How much charge puts OH⁸⁺'s 2pπ level at −8?

An electron in ℝ³ has H = −½Δ − λ(8/r_A + 1/r_B) in atomic units, with A and B fixed 1 apart. 2pπ is the lowest level with axial angular momentum 1. We enclose the coupling λ at which its energy is −8.

Bounds are rounded outwards (lower ones down, upper ones up), and the denominator ⟨P·WP⟩ is rounded down. Gaps come from the printed bounds.

Put ξ = r_A+r_B, η = r_B−r_A and ψ = (x+iy)e^(−2ξ)P(ξ,η), with AB along z. Times 2r_Ar_B, the equation becomes LP = λWP, with W = 9ξ + 7η ≥ 2 and
LP = −(ξ²−1)(P_ξξ − 4P_ξ) − 4ξ(P_ξ − 2P) − (1−η²)(P_ηη − 4P) + 4ηP_η.
L is symmetric for the weight [(ξ²−1)(1−η²)]e^(−4ξ), under which ξ and η are independent, with ⟨ξ⟩ = 31/20, ⟨ξ²⟩ = 51/20, ⟨η²⟩ = 1/5, ⟨η⁴⟩ = 3/35, ⟨η⁶⟩ = 1/21, ⟨η⁸⟩ = 1/33, ⟨η¹⁰⟩ = 3/143 and ⟨η¹²⟩ = 1/65.

λ is the lowest eigenvalue of this problem, and Temple's bound needs a floor ρ under the second. The values of 1/λ are the eigenvalues of the attraction relative to −½Δ + 8. For one charge Z they are (1/4)Z times 1/2 (once), 1/3, 1/4, …, from hydrogen's levels at m = 1. By Weyl's inequality, the sum's second is at most A's second plus B's first. So 1/λ₂ ≤ (2)(1/3) + (1/4)(1/2), and ρ = 24/19 will do. Adding the two top ones already gives λ ≥ 8/9.

L acts as
L(1) = 4 + 8ξ − 4η²,
L(η) = 8η + 8ξη − 4η³,
L(η²) = −2 + 14η² + 8ξη² − 4η⁴,
L(η³) = −6η + 22η³ + 8ξη³ − 4η⁵,
L(η⁴) = −12η² + 32η⁴ + 8ξη⁴ − 4η⁶,
so P = 5 + 9η + 9η² + 6η³ + 2η⁴ has LP = 2 + 40ξ + 36η + 72ξη + 82η² + 72ξη² + 96η³ + 48ξη³ + 28η⁴ + 16ξη⁴ − 24η⁵ − 8η⁶ and WP = 45ξ + 35η + 81ξη + 63η² + 81ξη² + 63η³ + 54ξη³ + 42η⁴ + 18ξη⁴ + 14η⁵.
Then ⟨P·LP⟩/⟨P·WP⟩ ≈ 1358.669/1437.554, the mean, is between 0.94512 and 0.94513, so λ ≤ 0.94513. The residual f = LP − 0.95WP is
2 − 2.75ξ + 2.75η − 4.95ξη + 22.15η² − 4.95ξη² + 36.15η³ − 3.3ξη³ − 11.9η⁴ − 1.1ξη⁴ − 37.3η⁵ − 8η⁶.
Averaged over η, f² is about 50.079 − 67.934ξ + 24.401ξ², and its exact coefficients give ⟨f²⟩ ≤ 7.01. The variance is at most ⟨f²/W⟩/⟨P·WP⟩, and W ≥ 2 puts that under 7.01/(2×1437.554) ≤ 0.00244. Temple's bound, mean − variance/(ρ − mean), is λ ≥ 0.94512 − 0.00244/(24/19 − 0.94513) ≥ 0.9374.

Goerisch's device recovers what W ≥ 2 wastes: for any polynomial w, ⟨f²/W⟩ ≤ 2⟨fw⟩ − ⟨Ww²⟩ + ⟨(f−Ww)²⟩/2. From 3.51 at w = 0, the best w of degrees (0,1) in ξ and η gives 2.76 (λ ≥ 0.93908), (1,2) gives 1.54 (λ ≥ 0.94175), (1,4) gives 0.618 (λ ≥ 0.94376), (2,6) gives 0.367 (λ ≥ 0.94431) and (4,8) gives 0.358 (λ ≥ 0.94433).

At w = 0, dropping any term but the 5 from 5 + 9η + 9η² + 6η³ + 2η⁴ leaves only λ ≤ 1.05 without 9η, only λ ≤ 0.992 without 9η², [0.669, 0.957] without 6η³ and [0.912, 0.946] without 2η⁴.

Lehmann's method maximizes Temple's bound over all P of given degrees in ξ and η, still with ρ = 24/19. The small w has the same degrees as P, and the large w, which the gap refers to, one more in ξ and two more in η. Each row raises whichever degree turns out to help more.
degrees | λ ≥ (small w) | λ ≥ (large w) | λ ≤ | gap/λ | time
(0,0) | none | 0.531 | 1.119 | 62% | 2 ms
(0,1) | 0.660 | 0.901 | 0.983 | 8.7% | 3 ms
(0,2) | 0.900 | 0.935 | 0.951 | 1.7% | 10 ms
(0,3) | 0.9348 | 0.9427 | 0.9455 | 0.30% | 20 ms
(0,4) | 0.94115 | 0.94432 | 0.94505 | 0.077% | 20 ms
(1,4) | 0.94420 | 0.94464 | 0.94484 | 0.021% | 60 ms
(1,5) | 0.944650 | 0.944781 | 0.944818 | 0.0039% | 90 ms
(2,5) | 0.944775 | 0.944802 | 0.944814 | 0.0013% | 0.1 s
(2,6) | 0.9448007 | 0.9448102 | 0.9448129 | 0.00029% | 0.1 s

By scaling, charges 8 and 1 at the distance λ have the energy (−8)/λ². By the virial theorem, distance times energy falls as they part, so OH⁸⁺ at 1 has 2pπ below (−8)/0.944813 ≤ −8.467.